Bounds on ground-state correlations in the t–J model on the chain at n = 2/5

Spin-½ electrons move on an infinite one-dimensional lattice, and the operators c are projected so that no site is doubly occupied. The bonds are j–(j+1). Each site has two bonds.

  H = Σ_bonds [−t T_ij + J(S_i·S_j − (1/4) n_i n_j)],

with T_ij = Σ_σ (c†_iσ c_jσ + h.c.), n_i = n_i↑ + n_i↓ and S_i the spin at i. Here t = 1 and J = 0.4. There are n = 2/5 electrons per site, and e is the ground-state energy per site. What can be proved about ⟨n_0 n_1⟩ and ⟨S_0·S_1⟩ and about other local means, in any ground state averaged over the translations and point symmetries of H?

Bounds and proved ranges are rounded outwards (lower ends down, upper ends up), and a tiny safety margin can shift even round values. Percentages and ratios come from the printed numbers.

Averaging also over spin rotations changes none of the means bounded here. The state's expectation values (moments) have the given density, and obey four more kinds of constraint. Minimizing and maximizing a mean over all symmetric moments that do so is a semidefinite program, whose dual certifies the range.

Positivity: ⟨O†O⟩ ≥ 0 for every O on one bond, and for all linear combinations of the following. Operators are taken from windows: those of radius 0 to 15, counted in bonds, around the sites 0 1 2 3 4 5 6 7 hold 8, 10, 12, 14, …, 36 and 38 sites. The largest supplies c_i. That of radius 6 supplies S_i; n_i; c†_i c_j; c_i c_j; ñ_i c_j; S_i c_j. Here a pair i, j is a bond; ñ_i = n_i − 2/3. Adjoints and all spin components are included. Positivity is also imposed for all O on the sites 0 1 2 3 4. These involve 764 moments and give e ≥ −0.63303.

Energy: a ground state lies below every trial state. Uncorrelated sites, filled at random, have energy −0.016. A Fermi sea with one fixed spin direction on each site (a net spin of 0.20 per site) gives e ≤ −0.60546. Matrix-product states of bond dimension 16, 40 and 100 give e ≤ −0.62508, −0.62598 and −0.62612. So the moments' energy is held below −0.62612.

Stationarity: ⟨[H, O]⟩ = 0 for every number-conserving O. A search among O of low degree gave four independent equations with no new moments, raising the bound to −0.63291.

Stability: the state is a ground state of H − μN for some chemical potential μ, so ⟨O†[H − μN, O]⟩ ≥ 0. This is imposed for linear combinations of one-site operators from the window of radius 6. Since μ is unknown, they have to conserve N. For Hermitian O it is the sum rule ⟨[O, [H, O]]⟩ ≥ 0:
  O = n_0 gives 2⟨T_01⟩ ≥ 0;
  O = Sᶻ_0 gives 0.5⟨T_01⟩ − (8/15)⟨S_0·S_1⟩ ≥ 0.

The table has the proved ranges as constraints are added, and then as some are weakened again.
constraints | ⟨n_0 n_1⟩ | ⟨S_0·S_1⟩ | seconds
single bonds and energy | 0.0000 to 0.1087 | −0.0816 to 0.0218 | <0.1
positivity and energy | 0.0555 to 0.0914 | −0.0554 to −0.0239 | 12
+ stationarity | 0.0669 to 0.0838 | −0.0491 to −0.0253 | 11
+ stability | 0.0669 to 0.0838 | −0.0491 to −0.0253 | 12
all four, with the mean-field ceiling −0.60546 | 0.0591 to 0.1014 | −0.0587 to 0.0186 | 10
no energy ceiling | 0.0000 to 0.4001 | −0.1869 to 0.0883 | 8
no energy ceiling and no stability | 0.0000 to 0.4001 | −0.1869 to 0.1001 | 7
For ⟨n_0 n_1⟩, stationarity narrows the range by 53%. With no ceiling it is 24 times as wide. For ⟨S_0·S_1⟩, stationarity narrows the range by 24%. With no ceiling it is 12 times as wide.

With all constraints, the proved ranges are these, beside uncertified values.
mean | bonds apart | proved range | best trial state | mean field
⟨T_01⟩ | 1 | 0.598 to 0.609 | 0.604 | 0.605
⟨T_02⟩ | 2 | 0.321 to 0.411 | 0.365 | 0.187
⟨T_03⟩ | 3 | 0.063 to 0.300 | 0.209 | −0.125
⟨T_04⟩ | 4 | −0.146 to 0.208 | 0.096 | −0.151
⟨S_0·S_1⟩ | 1 | −0.0491 to −0.0253 | −0.0376 | 0.0171
⟨S_0·S_2⟩ | 2 | −0.091 to −0.037 | −0.062 | 0.038
⟨S_0·S_3⟩ | 3 | −0.089 to −0.007 | −0.040 | 0.039
⟨S_0·S_4⟩ | 4 | −0.090 to 0.033 | −0.003 | 0.039
⟨n_0 n_1⟩ | 1 | 0.0669 to 0.0838 | 0.0748 | 0.0684
⟨n_0 n_2⟩ | 2 | 0.138 to 0.158 | 0.147 | 0.151
⟨n_0 n_3⟩ | 3 | 0.140 to 0.167 | 0.155 | 0.156
⟨n_0 n_4⟩ | 4 | 0.117 to 0.195 | 0.155 | 0.154

The sign of the spin correlation is antiferromagnetic for ⟨S_0·S_1⟩, ⟨S_0·S_2⟩ and ⟨S_0·S_3⟩, and left open for ⟨S_0·S_4⟩. The ranges exclude the mean-field value of 7 of these means. The energy itself is known to 1.1% of the 0.61012 gained over the uncorrelated sites: −0.63291 ≤ e ≤ −0.62612.